Local energies of the spin-(1, ½) Ising two-leg ladder with single-ion anisotropy and a field along x

Each cell n ∈ ℤ has spins aₙ and bₙ of lengths 1 and ½ (ħ = 1), and

H = Σₙ [aᶻₙaᶻₙ₊₁ + bᶻₙbᶻₙ₊₁ − 0.5 aᶻₙbᶻₙ + 2 (aᶻₙ)² − aˣₙ − bˣₙ].

Bound the ground-state energy per cell, e, by Barta's inequality with Jastrow functions.

Bounds are rounded outwards (lower ones down, upper ones and ⟨H⟩ up), but values after ≈ are rounded to the nearest. Gaps come from the printed bounds.

No off-diagonal element in the z basis is positive. The ground state is then nonnegative, so for any ψ > 0, e is an average of the local energy Hψ/ψ per cell over configurations, and at least its minimum. For spins of length s and z component m, put ψ = φ Π √binomial(2s, s + m). A step from m to m ± 1 then contributes s ∓ m in place of a square root. A pattern lists the sites in the order a₁, b₁, a₂, … and repeats. In patterns, +, 0 and − are m = 1, 0 and −1.

For φ = 1 the local energy is 1.5 on +↑, 2 on +↓, −1.25 on 0↑, 1.25 on +↑+↓, −1 on +↑−↓ and −1.75 on 0↑0↓, and a search of all patterns finds nothing lower than −1.75.

For φ = Πₙ u^((aᶻₙ)²), lowering aᶻₙ multiplies φ by u^(−2aᶻₙ + 1); lowering bᶻₙ, by 1 (with the values before the move).

pattern | local energy | at u = 5/7
+↑ | 2.5 − u⁻¹ | 1.1000
+↓ | 3 − u⁻¹ | 1.6000
0↑ | −0.25 − u | −0.9643
+↑+↓ | 2.25 − u⁻¹ | 0.8500
+↑−↓ | −u⁻¹ | −1.4000
0↑0↓ | −0.75 − u | −1.4643

Each piece of the local energy depends on at most three consecutive spins, so a configuration is a path through overlapping words, and the lowest is a cycle. The table shows a few, including the lowest from a search of them all, the pattern 0↑0↓, so e ≥ −41/28 ≈ −1.4643.

For φ = Πₙ u^((aᶻₙ)²) v^(2 aᶻₙbᶻₙ) w^(2 bᶻₙaᶻₙ₊₁), lowering aᶻₙ multiplies φ by u^(−2aᶻₙ + 1) v^(−2bᶻₙ) w^(−2bᶻₙ₋₁); lowering bᶻₙ, by v^(−2aᶻₙ) w^(−2aᶻₙ₊₁).

pattern | local energy | at u = 5/8, v = 22/21, w = 21/22
+↑ | 3 − u⁻¹v⁻¹w⁻¹ − 0.5v⁻²w⁻² | 0.9000
+↓ | 3.5 − u⁻¹vw − 0.5v²w² | 1.4000
0↑ | −0.25 − 0.5(uv⁻¹w⁻¹ + uvw) | −0.8750
+↑+↓ | 2.75 − 0.5(u⁻¹v⁻¹w + u⁻¹vw⁻¹) − 0.25(v⁻²w⁻² + v²w²) | 0.6431
+↑−↓ | 0.5 − u⁻¹v⁻¹w − 0.5v⁻²w² | −1.3730
+↓−↑ | 1 − u⁻¹vw⁻¹ − 0.5v²w⁻² | −1.3583
0↑0↓ | −0.75 − 0.5(uv⁻¹w + uvw⁻¹) | −1.37771

With words of three spins, the search finds no cycle below the pattern 0↑0↓, so e ≥ −1.3778.

For φ = Πₙ u^((aᶻₙ)²) v^(2 aᶻₙbᶻₙ) w^(aᶻₙaᶻₙ₊₁) t^(2 bᶻₙbᶻₙ₊₁), lowering aᶻₙ multiplies φ by u^(−2aᶻₙ + 1) v^(−2bᶻₙ) w^(−aᶻₙ₋₁ − aᶻₙ₊₁); lowering bᶻₙ, by v^(−2aᶻₙ) t^(−2bᶻₙ₋₁ − 2bᶻₙ₊₁).

pattern | local energy | at u = 1/2, v = 7/6, w = 5/6, t = 4/5
+↑ | 3 − u⁻¹v⁻¹w⁻² − 0.5v⁻²t⁻² | −0.0426
+↓ | 3.5 − u⁻¹vw⁻² − 0.5v²t⁻² | −0.9234
0↑ | 0.25 − 0.5(t⁻² + uv⁻¹ + uv) | −1.0372
+↑+↓ | 2.75 − 0.5(u⁻¹v⁻¹w⁻² + u⁻¹vw⁻²) − 0.25(v⁻²t² + v²t²) | −0.4996
+↑−↑ | 1.25 − 0.5(u⁻¹v⁻¹w² + u⁻¹vw²) − 0.25(v⁻²t⁻² + v²t⁻²) | −0.9741
+↑−↓ | 0.5 − u⁻¹v⁻¹w² − 0.5v⁻²t² | −0.9256
+↓−↑ | 1 − u⁻¹vw² − 0.5v²t² | −1.0559
0↑0↓ | −0.25 − 0.5(t² + uv⁻¹ + uv) | −1.0760

With words of five spins, the search finds no cycle below the pattern 0↑0↓, so e ≥ −1.0760.

A matrix-product state of bond dimension 32 gives e ≤ −0.954. Each row below optimizes one factor for every product of z components of its type and of even degree. Distances count places in the order above. The factors printed above were simplified, so a row of the same type can do better. A gap is the distance to −0.954 as a fraction of that bound's depth below the infinite-temperature energy of 4/3.

products | factors | e ≥ | gap | some lowest patterns | ⟨H⟩ in ψ | time
one site | 1 | −1.44301 | 21% | +↑−↓, 0↑0↓ | −0.787 | 0.01 s
pairs, distance ≤ 1 | 3 | −1.375 | 18% | +↑−↓, +↓−↑, 0↑0↓ | −0.842 | 0.01 s
pairs, distance ≤ 2 | 5 | −1.014 | 2.6% | +↑, 0↑, +↑+↓ | −0.9513 | 0.04 s
pairs, distance ≤ 3 | 7 | −1.014 | 2.6% | +↑, 0↑, +↑+↓ | −0.9515 | 0.02 s
pairs, distance ≤ 4 | 9 | −0.982 | 1.2% | 0↑0↓, +↑0↓−↓0↑, 0↑0↑0↓0↓ | −0.9530 | 0.1 s
pairs, distance ≤ 5 | 11 | −0.982 | 1.2% | 0↑0↓, +↑0↓−↓0↑, +↑−↓−↑+↓ | not computed | 0.7 s
degree ≤ 4, distance ≤ 2 | 9 | −0.989 | 1.5% | +↑, 0↓, +↑+↓ | −0.95315 | 0.04 s
degree ≤ 4, distance ≤ 3 | 19 | −0.989 | 1.5% | +↑, 0↓, −↑ | −0.9530 | 0.1 s

So local energies and that state give −0.982 ≤ e ≤ −0.954. The lower bound comes from the optimized factors of the row “pairs, distance ≤ 5”, by a separate certificate that is not printed. For comparison, locally translation-invariant density matrices on five spins give e ≥ −0.968 (0.08 s), a gap of 0.014, which is 2.0 times narrower than the 0.028 of local energies. Altogether, with those density matrices, −0.968 ≤ e ≤ −0.954.